Bounding an observable with 2-RDM conditions: one C=C bond and one unpaired electron of the radical C=[C]CC with its C1–C2 bond stretched to 1.95 Å

The radical C₄H₇ (SMILES C=[C]CC, with its heavy atoms numbered from the left), with its C1–C2 bond stretched from 1.29 to 1.95 Å. We keep 5 electrons in 5 atom-centred combinations of ROHF/6-31G orbitals of the doublet, and freeze the other 26. They are 1 = sp(C1→C2), 2 = sp(C2→C1), 3 = p(C1), 4 = p(C2), 5 = sp(C2).

H = Σ h_pq E_pq + ½ Σ (pq|rs)(E_pq E_rs − δ_qr E_ps), where E_pq = a_p†a_q + b_p†b_q, and a and b annihilate up and down electrons. Our bounds are for this finite model, defined by these rounded integrals, with h_pq = h_qp, (pq|rs) = (qp|rs) = (rs|pq) and all others zero. All energies are in millihartree.
h11 = −1914, h22 = −2265, h33 = −1627, h44 = −1871, h55 = −1867, h12 = −216, h15 = 24, h25 = −65, h34 = −22
(11|11) = 682, (11|22) = 397, (11|33) = 530, (11|44) = 306, (11|55) = 288, (22|22) = 741, (22|33) = 308, (22|44) = 570, (22|55) = 540, (33|33) = 543, (33|44) = 254, (33|55) = 236, (44|44) = 579, (44|55) = 516, (55|55) = 594
(12|12) = 9, (13|13) = 46, (14|14) = 3, (15|15) = 4, (23|23) = 2, (24|24) = 82, (25|25) = 63, (34|34) = 4, (35|35) = 1, (45|45) = 36
(11|12) = −12, (11|15) = −7, (11|25) = −13, (11|34) = −11, (22|12) = −4, (22|25) = −13, (22|34) = −13, (33|12) = −13, (33|15) = −5, (33|25) = −8, (33|34) = −12, (44|12) = −6, (44|15) = 8, (44|25) = 3, (44|34) = −17, (55|12) = −8, (55|15) = 15, (55|25) = 29, (55|34) = −16
(12|15) = −2, (12|25) = −2, (12|34) = 4, (13|14) = 3, (13|23) = 1, (13|24) = 13, (13|35) = −1, (13|45) = 1, (14|23) = 2, (14|24) = 6, (14|35) = −1, (14|45) = 3, (15|25) = 4, (15|34) = −1, (23|24) = 2, (24|35) = −2, (24|45) = 18, (35|45) = −2

We want two-sided bounds on A = E42², twice the amplitude for moving a pair from sp(C2→C1) to p(C2), in the lowest doublet. Which conditions matter for it? The variational 2-RDM (two-electron reduced density matrix) lower bound, or bootstrap, is a semidefinite program. Its unknowns are the one- and two-body moments (expectation values), and it minimizes ⟨H⟩ under conditions that the true state meets. The moments that it finds, the minimizer, need not be those of any state. They can be taken real, and averaged over spin rotations and the changes of orbitals' signs that leave H unchanged. For an open shell, averaging over rotations makes the program smaller but the bound weaker. We start with the sum rules ⟨N⟩ = 5, ⟨E_pq N⟩ = 5⟨E_pq⟩ and ⟨S²⟩ = ¾, and with ⟨O†O⟩ ≥ 0 for every O that removes two electrons (the P condition), adds two (Q) or moves one (G). To bound A, we minimize ⟨A⟩ or ⟨−A⟩ instead, with the ceiling ⟨H⟩ ≤ −6208.79, which is just above the energy of the trial state. At each step we try further conditions, going on to larger ones, up to a limit, if none gains much. We shortlist them by their results, and from that list keep the cheapest that narrows the range at least half as much as the best. Tables also give the gain in the energy bound.

For orbital 1, say, α1 = a1†a1, β1 = b1†b1, α1′ = 1 − α1, n1 = E11, m1 = 2 − n1, q1 = n1 − 1, S1 is its spin, and s1 projects on single occupation. A configuration lists the number of electrons in each orbital. We compare with a trial state, here the lowest doublet eigenvector, at −6208.801. Its main configurations, with their weights rounded down, are 11111 48.6%, 02111 14.9%, 20111 10.9%, 11201 6.8%, 02201 6.3%, 12110 3.1%. Numbers are computed in floating point unless they are called proved. Proved bounds are rounded outwards. Unproved energies and gains can be off by 1 in their last digit, as we round them so that they add up. Working uses the printed numbers, an expectation value given without working uses the unrounded moments, and a 0 may be a small number rounded.

The trial state has ⟨A⟩ = −0.0189. Adding λA to H, made Hermitian, would change its energy by λ⟨A⟩ − ½χλ² to second order, with χ = 0.234 per hartree. So actual states with a small extra energy g can shift ⟨A⟩ by about √(2χg). P, Q and G bound the energy by −6221.096, which is g = 12.306 below the ceiling, and that suggests a range of ±0.0759. Diagonalizing H + λA for all λ shows that actual doublet states within that g shift it by −0.0922 and +0.0727 at most.

Step 1. The range is −0.1668 to 0.0709, a width of 0.2377. We always look at the end that is further from the trial state's value. Here that is the lower end, the minimizer of ⟨A⟩. We show a few of the moments, rounded, in units of 10⁻³. We mostly pick ones that differ a lot from the trial state's, or that A or a test below depends on.
moment | meaning | trial state | minimizer
q2 | excess electrons in sp(C2→C1) | 122 | 156
q4 | excess electrons in p(C2) | −82 | −171
s2 | sp(C2→C1) singly occupied | 608 | 568
s4 | p(C2) singly occupied | 794 | 624
E51 | an electron from sp(C1→C2) to sp(C2) | −163 | −200
E42² | a pair from sp(C2→C1) to p(C2) | −19 | −167
E21m1 | an electron from sp(C1→C2) to sp(C2→C1), times holes in sp(C1→C2) | 486 | 459
Against the trial state, the minimizer changes the terms of H that move no electrons by −9.46. Among the others, it saves most on moving a pair from sp(C2→C1) to p(C2) (−12.13).

In the first two steps we search separately for broken equations ⟨[H, E_pq]⟩ = 0, and may reserve a numbered test for one of them, even if other kinds of test promise more. To find the other numbered tests, we scan thousands of simple inequalities at the minimizer, and pick a few that it breaks, favouring short ones with a large estimated gain.

(1) An eigenstate's energy doesn't change to first order when sp(C2→C1) is rotated into sp(C2), so ⟨[H, E52]⟩ = 0. We write out the commutator's largest terms, with the moments as plain numbers, and add the others last.
⟨[H, E52]⟩ = ⟨259 E51 + 39 E21 + 29 s5 − 21 + 88 E52 − 83 q2 + 13 s2 + …⟩ = 259(−0.2) + 39(0.8447) + 29(0.8934) − 21 + 88(0.1754) − 83(0.1557) + 13(0.568) + (−9.17) ≈ −13.22, which is impossible.

Erdahl's T2 condition is ⟨O†O + OO†⟩ ≥ 0 for any sum O of products of a creator followed by two annihilators. The three-body terms cancel.
(2) This tests the amplitude for moving an electron from sp(C1→C2) to sp(C2→C1) with the T2 operators u = b2†a1a2, v = b1†a1a2 and w = b4†a1a4, writing (u,v) for ⟨u†v + vu†⟩.
(u,u) = ⟨α1α2β2′ + α1′α2′β2⟩ = ⟨½ s2 + ⅔ S1·S2⟩ = ½(568) + ⅔(−417) = 6
(v,v) = ⟨α1β1′α2 + α1′β1α2′⟩ = ⟨½ s1 + ⅔ S1·S2⟩ = ½(625) + ⅔(−417) = 34.5
(w,w) = ⟨α1α4β4′ + α1′α4′β4⟩ = ⟨½ s4 + ⅔ S1·S4⟩ = ½(624) + ⅔(−64) ≈ 269
(u,v) = ⟨b2†b1 − b2†b1α1 − b2†b1α2⟩ = ⟨−½ E21n2 + ½ E21m1⟩ = −½(505) + ½(459) = −23
(u,w) = ⟨−a2†b4†b2a4⟩ = ⟨⅔ S2·S4⟩ = ⅔(45) = 30
(v,w) = ⟨−a2†b4†b1a4⟩ = ⟨−⅙ E21 − ⅙ E21q4 − ⅓ E41E24⟩ = −⅙(845) − ⅙(−163) − ⅓(−337) ≈ −1.3
For O = 9u + 5v − w, (O,O) = 81(6) + 25(34.5) + 269 + 90(−23) − 18(30) − 10(−1.3) = −979.5, which is impossible. The trial state gives 847.

(3) W = 3 S3·S4 − 5 S4·S5 vanishes unless p(C2) has an unpaired electron. If only orbital 3 has one too, W ≥ −9/4, and if only 5 has, W ≥ −5/4. If both have, W is −½ in the quartet and −3 or 4 in the doublets. So W ≥ −3 s4.
⟨3 s4 + 3 S3·S4 − 5 S4·S5⟩ = 3(624) + 3(−459) − 5(141) = −210, which is impossible. The trial state gives 97.

T1 is like T2, but for products of three annihilators. Braces limit O to some orbitals. Doublet or quartet limits O to that spin. We can ask that a few orbitals have a positive reduced density matrix, with only the electron numbers and spins that the other orbitals can complete. Its higher moments are new unknowns, shared with any other condition on those orbitals. The Brillouin conditions are ⟨[H, E_pq]⟩ = 0, which holds in any eigenstate.
A condition's cost is its number of Lagrange multipliers: one for an equation or inequality, and r(r + 1)/2 for each spin block with r rows, which makes 1000 for P, Q and G.
To search for good orbitals for a type of condition, we estimate the gains of many choices for the end that we look at, solve with up to three of the most promising, and list the best for that end. Other candidates may just take the orbitals of a numbered test. In all we solve with 12 conditions, and list 8.
condition | cost | energy gain | least ⟨A⟩ | greatest ⟨A⟩ | width
(2) alone | 1 | 0.012 | −0.1611 | 0.0706 | 0.2317
(3) alone | 1 | 0.237 | −0.1602 | 0.0694 | 0.2296
(1) alone | 1 | 0.000 | −0.1638 | 0.0708 | 0.2346
(2) with any coefficients | 6 | 0.015 | −0.1610 | 0.0705 | 0.2315
Brillouin conditions | 10 | 0.000 | −0.1638 | 0.0706 | 0.2344
density matrix of {1,2} | 15 | 0.000 | −0.1637 | 0.0709 | 0.2346
T1 on {3,4,5} | 37 | 0.333 | −0.1644 | 0.0685 | 0.2329
quartet T2 on {1,2,4} | 45 | 0.120 | −0.1510 | 0.0675 | 0.2185
The Brillouin conditions close 0% of the energy gap, and 1% of the range. We keep quartet T2 on {1,2,4}.

Step 2. We look at the lower end, the minimizer of ⟨A⟩.
moment | meaning | trial state | minimizer
q4 | excess electrons in p(C2) | −82 | −149
s4 | p(C2) singly occupied | 794 | 643
S4·S5 | spin correlation of p(C2) and sp(C2) | 138 | 143
E31² | a pair from sp(C1→C2) to p(C1) | −18 | −93
E42² | a pair from sp(C2→C1) to p(C2) | −19 | −151

(4) W = 2 S3·S4 − S4·S5 vanishes unless p(C2) has an unpaired electron. If only orbital 3 has one too, W ≥ −3/2, and if only 5 has, W ≥ −¼. If both have, W is ¼ in the quartet and −¼ ± ½√7 in the doublets. So, rounding down, W ≥ −(13/8) s4.
⟨(13/8) s4 + 2 S3·S4 − S4·S5⟩ = (13/8)(643) + 2(−489) − 143 ≈ −76, which is impossible. The trial state gives 89.

T2′ extends T2 by letting each of its two squares add its own single annihilators, on any of the same orbitals, to O. Three sets in braces give the orbitals for each of O's three factors.
We solve with 22 conditions, and list 10.
condition | cost | energy gain | least ⟨A⟩ | greatest ⟨A⟩ | width
(4) alone | 1 | 0.000 | −0.1484 | 0.0674 | 0.2158
Brillouin conditions | 10 | 0.001 | −0.1493 | 0.0674 | 0.2167
density matrix of {3,4} | 15 | 0.000 | −0.1509 | 0.0675 | 0.2184
T1 on {3}{2,5}{3,4} | 24 | 0.578 | −0.1459 | 0.0637 | 0.2096
T1 on {1,2,5} | 37 | 0.802 | −0.1482 | 0.0661 | 0.2143
quartet T2 on {3,4,5} | 45 | 0.006 | −0.1463 | 0.0665 | 0.2128
(4) for every choice of orbitals | 60 | 0.000 | −0.1484 | 0.0674 | 0.2158
T2′ on {3,4} | 81 | 0.000 | −0.1509 | 0.0675 | 0.2184
T2 on {3,4}†{1,5}{3,4} | 172 | 0.356 | −0.1443 | 0.0640 | 0.2083
T1 on {2,5}{4,5}{1,3,5} | 199 | 2.872 | −0.1297 | 0.0522 | 0.1819
We keep T1 on {2,5}{4,5}{1,3,5}.

Step 3. We look at the lower end, the minimizer of ⟨A⟩. The unit is now 10⁻⁴.
moment | meaning | trial state | minimizer
q4 | excess electrons in p(C2) | −821 | −1468
s4 | p(C2) singly occupied | 7940 | 6919
S3·S5 | spin correlation of p(C1) and sp(C2) | −1873 | −1454
E52 | an electron from sp(C2→C1) to sp(C2) | 1570 | 1956
E42² | a pair from sp(C2→C1) to p(C2) | −189 | −1297

We solve with 22 conditions, and list 10.
condition | cost | energy gain | least ⟨A⟩ | greatest ⟨A⟩ | width
Brillouin conditions | 10 | 0.014 | −0.1286 | 0.0519 | 0.1805
T1 on {1,2,5} | 37 | 0.507 | −0.1257 | 0.0493 | 0.1750
T1 on {3}{3,4}{1,2,5} | 51 | 0.994 | −0.1197 | 0.0471 | 0.1668
T2 on {1,2}†{5}{1,2,5} | 65 | 0.000 | −0.1295 | 0.0522 | 0.1817
T2′ on {1,2} | 81 | 0.000 | −0.1297 | 0.0522 | 0.1819
T1 on {1,2,3,4} | 220 | 1.799 | −0.1156 | 0.0449 | 0.1605
quartet T2 on {1,2,4,5}†{1,3,4}{2,3,4} | 300 | 0.965 | −0.1225 | 0.0476 | 0.1701
density matrices of {1,2,3}, {1,2,4} and {1,2,5} | 309 | 2.992 | −0.0897 | 0.0346 | 0.1243
T2′ on {1,2,5} | 606 | 0.248 | −0.1193 | 0.0488 | 0.1681
all of T1 | 875 | 5.289 | −0.0780 | 0.0231 | 0.1011
We keep the density matrices of {1,2,3}, {1,2,4} and {1,2,5}.

Step 4. We look at the lower end, the minimizer of ⟨A⟩.
moment | meaning | trial state | minimizer
s4 | p(C2) singly occupied | 7940 | 7354
S1·S5 | spin correlation of sp(C1→C2) and sp(C2) | −463 | −704
S3·S5 | spin correlation of p(C1) and sp(C2) | −1873 | −1624
E43 | an electron from p(C1) to p(C2) | 7226 | 7477
E42² | a pair from sp(C2→C1) to p(C2) | −189 | −897

The stability condition is ⟨[O†, [H, O]]⟩ ≥ 0 for every combination O of the E_pq, which keeps N and S and so can't lower the energy.
We solve with 21 conditions, and list 10. From a long list like this one we also drop some at random, but never the best of all for that end.
condition | cost | energy gain | least ⟨A⟩ | greatest ⟨A⟩ | width
Brillouin conditions | 10 | 0.041 | −0.0893 | 0.0345 | 0.1238
T1 on {1,2,3} | 37 | 0.000 | −0.0897 | 0.0346 | 0.1243
doublet T1 on {3,4}{3,4}{1,2,5} | 78 | 1.471 | −0.0839 | 0.0298 | 0.1137
T1 on {3,4}{3,4}{1,2,4,5} | 111 | 1.471 | −0.0839 | 0.0298 | 0.1137
T1 on {1,2,3,4} | 220 | 1.037 | −0.0848 | 0.0309 | 0.1157
quartet T2 on {1,2,4,5}†{1,3,4}{2,3,4} | 300 | 0.074 | −0.0895 | 0.0344 | 0.1239
stability condition | 325 | 0.000 | −0.0897 | 0.0289 | 0.1186
quartet T2 on {1,2,4,5}†{1,2,3,4}{2,3,4,5} | 820 | 0.509 | −0.0854 | 0.0299 | 0.1153
doublet T1 | 820 | 2.977 | −0.0670 | 0.0187 | 0.0857
all of T1 | 875 | 2.978 | −0.0670 | 0.0187 | 0.0857
We keep doublet T1.

Step 5. We look at the lower end, the minimizer of ⟨A⟩.
moment | meaning | trial state | minimizer
s3 | p(C1) singly occupied | 7940 | 7560
s4 | p(C2) singly occupied | 7940 | 7504
S1·S5 | spin correlation of sp(C1→C2) and sp(C2) | −463 | −669
E43 | an electron from p(C1) to p(C2) | 7226 | 7429
E42² | a pair from sp(C2→C1) to p(C2) | −189 | −670

We solve with 24 conditions, and list 10.
condition | cost | energy gain | least ⟨A⟩ | greatest ⟨A⟩ | width
Brillouin conditions | 10 | 0.016 | −0.0668 | 0.0186 | 0.0854
quartet T2 on {1,2,3} | 45 | 0.000 | −0.0670 | 0.0187 | 0.0857
T1 on {1,2,3,4} | 220 | 0.000 | −0.0670 | 0.0187 | 0.0857
quartet T2 on {1,2,3,4} | 300 | 0.000 | −0.0670 | 0.0187 | 0.0857
density matrices of {1,3,4}, {1,3,5}, {1,4,5} and {2,3,4} | 412 | 0.547 | −0.0604 | 0.0161 | 0.0765
T2′ on {1,2,3} | 606 | 0.000 | −0.0670 | 0.0187 | 0.0857
density matrix of {1,2,4,5} | 750 | 1.046 | −0.0539 | 0.0133 | 0.0672
quartet T2 | 1275 | 0.130 | −0.0655 | 0.0177 | 0.0832
T2′ on {1,2,4,5}†{1,2,3,4}{1,2,4,5} | 6073 | 1.484 | −0.0537 | 0.0096 | 0.0633
all of T2 | 9150 | 0.661 | −0.0612 | 0.0140 | 0.0752
We keep the density matrix of {1,2,4,5}.

Step 6. We look at the lower end, the minimizer of ⟨A⟩.
moment | meaning | trial state | minimizer
s3 | p(C1) singly occupied | 7940 | 7667
s4 | p(C2) singly occupied | 7940 | 7655
S3·S4 | spin correlation of p(C1) and p(C2) | −5320 | −5119
E43 | an electron from p(C1) to p(C2) | 7226 | 7422
E42² | a pair from sp(C2→C1) to p(C2) | −189 | −539

We solve with 10 conditions, and list 5.
condition | cost | energy gain | least ⟨A⟩ | greatest ⟨A⟩ | width
Brillouin conditions | 10 | 0.000 | −0.0539 | 0.0133 | 0.0672
T1 on {1,2,3} | 37 | 0.000 | −0.0539 | 0.0133 | 0.0672
density matrix of {1,3,4} | 103 | 0.728 | −0.0455 | 0.0082 | 0.0537
density matrix of {2,3,4,5} | 750 | 2.049 | −0.0296 | −0.0079 | 0.0217
all of T1 | 875 | 0.000 | −0.0539 | 0.0133 | 0.0672
We keep the density matrix of {2,3,4,5}.

For comparison, we add whole conditions to P, Q and G in place of ours.
condition | cost | energy gap | width | width with the Brillouin conditions too
all of T1 | 875 | 4.014 | 0.1016 | 0.1013
all of T2′ | 10455 | 1.399 | 0.0535 | 0.0535

For the member of the multiplet with Sz = S, which S₊ annihilates, instead of the average over rotations, P, Q and G alone would cost 2795 and leave an energy gap of 6.010.

For the conditions that we kept, the Lagrange multipliers write A and −A as constants plus terms with nonnegative expectation values (sum-of-squares certificates, too long to print). Rounding them and the trial state, checking in exact arithmetic and rounding the result outwards proves −0.0297 ≤ ⟨A⟩ ≤ −0.0078.